The order of the low levels of two electrons on charges 1/2, 3/2, 1/2 and 1/2 (centred triangle, R = 2.5 bohr)

Two electrons move in the continuum around fixed point charges: X(2), X(3) and X(4) form an equilateral triangle, at a distance R from X(1) at its centre, where R = 2.5. In atomic units Ĥ = h₁ + h₂ + 1/r₁₂, with h = −∇²/2 − (1/2)/r_X(1) − (3/2)/r_X(2) − (1/2)/r_X(3) − (1/2)/r_X(4). Energies omit the Coulomb energy among the centres, 2·(1/4)/2.5 + (3/4)/2.5 + (1/4)/4.33 + 2·(3/4)/4.33 ≈ 0.904. The point group is C2v, with X(1) at (0, 0, −0.83), X(2) at (0, 0, 1.67), X(3) at (0, 2.17, −2.08) and X(4) at (0, −2.17, −2.08). Levels are numbered 1¹A₁, 2¹A₁, … in each sector. How much of their order can be proved?

Bounds are rounded outwards (lower ones down, upper ones up). Gaps come from the printed numbers.

The states of h below −0.211 are counted by the eigenvalues above 1 of its Birman–Schwinger kernel. Expanding that in 1540 Sturmians, with a bound on the rest, shows that eigenvalue number 30 is at most 0.977, so there are only 29: 12×a₁ + 7×b₂ + 7×b₁ + 3×a₂. Gaussian orbitals |i⟩ approximate those, and 3×a₁ + 2×b₂ + 2×b₁ more allow for correlation. Bounds on their residuals prove h ≥ Σ eᵢ|i⟩⟨i| − 0.211(1 − P), where P projects on all 36. These are the main ones used below, with their radius about the centre of charge, their mean inverse distance from each kind of centre (which shows where they sit) and their e:

orbital | √⟨r²⟩ | ⟨1/r_X(1)⟩ | ⟨1/r_X(2)⟩ | ⟨1/r_X(3)⟩ | e
1a₁ | 1.93 | 0.43 | 1.48 | 0.24 | −1.5654
2a₁ | 2.31 | 0.73 | 0.43 | 0.41 | −0.9479
1b₂ | 3.10 | 0.39 | 0.35 | 0.38 | −0.7265
1b₁ | 3.08 | 0.37 | 0.41 | 0.25 | −0.6657
3a₁ | 4.0 | 0.36 | 0.37 | 0.28 | −0.5893
4a₁ | 4.0 | 0.31 | 0.39 | 0.28 | −0.5448
2b₂ | 3.8 | 0.31 | 0.35 | 0.34 | −0.5416

Without repulsion a configuration has its bare energy, the sum of its e. A state with an electron outside P is only known to lie above −1.5654 − 0.211 = −1.7764, a ceiling on every bound from these orbitals. Bazley's projection restores part of the repulsion: by Cauchy–Schwarz, 1/r₁₂ is at least the operator that is (Q r₁₂ Q)⁻¹ on a set Q of configurations and 0 elsewhere, so that replacement lowers every level. Here Q holds all 1296 products, and the true Ĥ in the same space gives upper bounds (39 s). Each gap is relative to the level's distance below the one-electron ion at −1.565.

level | leading configuration (uncertified) | its bare energy | lower | upper | gap
1¹A₁ | (1a₁)² 76% | −1.5654 − 1.5654 = −3.1308 | −2.414 | −2.374 | 4.9%
1³A₁ | 1a₁ 2a₁ 94% | −1.5654 − 0.9479 = −2.5133 | −2.198 | −2.192 | 0.96%
2¹A₁ | 1a₁ 2a₁ 65% | −1.5654 − 0.9479 = −2.5133 | −2.135 | −2.111 | 4.4%
1³B₂ | 1a₁ 1b₂ 86% | −1.5654 − 0.7265 = −2.2919 | −2.013 | −2.007 | 1.4%
1¹B₂ | 1a₁ 1b₂ 81% | −1.5654 − 0.7265 = −2.2919 | −2.005 | −1.999 | 1.4%
1³B₁ | 1a₁ 1b₁ 80% | −1.5654 − 0.6657 = −2.2311 | −1.917 | −1.912 | 1.4%
1¹B₁ | 1a₁ 1b₁ 69% | −1.5654 − 0.6657 = −2.2311 | −1.904 | −1.897 | 2.1%
2³A₁ | 1a₁ 3a₁ 65% | −1.5654 − 0.5893 = −2.1547 | −1.883 | −1.874 | 2.9%
3¹A₁ | 1a₁ 3a₁ 57% | −1.5654 − 0.5893 = −2.1547 | −1.864 | −1.852 | 4.2%
3³A₁ | 1a₁ 4a₁ 74% | −1.5654 − 0.5448 = −2.1102 | −1.850 | −1.844 | 2.2%
4¹A₁ | 1a₁ 4a₁ 43% | −1.5654 − 0.5448 = −2.1102 | −1.827 | −1.813 | 5.6%
2³B₂ | 1a₁ 2b₂ 70% | −1.5654 − 0.5416 = −2.1070 | −1.820 | −1.812 | 3.2%
2¹B₂ | 1a₁ 2b₂ 55% | −1.5654 − 0.5416 = −2.1070 | −1.807 | −1.796 | 4.8%

The same calculation puts every other level at −1.789 or above, so exactly 7·1 + 6·3 = 25 states lie lower, counting each level's spin and spatial degeneracy. The proved order is 1¹A₁ < 1³A₁ < 2¹A₁ < 1³B₂ < 1¹B₂ < 1³B₁ < 1¹B₁ < 2³A₁ < 3¹A₁ < 3³A₁ < {4¹A₁, 2³B₂} < 2¹B₂, with overlapping enclosures in braces.

Separate Temple–Lehmann bounds with correlated Gaussians narrow 1¹A₁ to [−2.3794056, −2.3793893], 1³A₁ to [−2.1928664, −2.1928480], 2¹A₁ to [−2.11535, −2.11522] and 1³B₂ to [−2.0082262, −2.0081884].

Where one configuration makes up at least half of both a triplet and a singlet of the same symmetry, the best of these enclosures test Hund's rule. The means are those of the pure configuration in each spin:

configuration | levels | ⟨r₁₂⟩ | ⟨1/r₁₂⟩ | singlet − triplet | lower level
1a₁ 2a₁ | 1³A₁, 2¹A₁ | 3.31, 3.07 | 0.347, 0.441 | [0.0774980, 0.0776464] | triplet
1a₁ 1b₂ | 1³B₂, 1¹B₂ | 3.62, 3.47 | 0.325, 0.364 | [0.0031884, 0.0092262] | triplet
1a₁ 1b₁ | 1³B₁, 1¹B₁ | 3.21, 3.00 | 0.369, 0.433 | [0.008, 0.020] | triplet
1a₁ 3a₁ | 2³A₁, 3¹A₁ | 3.92, 3.77 | 0.322, 0.380 | [0.010, 0.031] | triplet
1a₁ 2b₂ | 2³B₂, 2¹B₂ | 3.93, 3.81 | 0.317, 0.361 | [0.005, 0.024] | triplet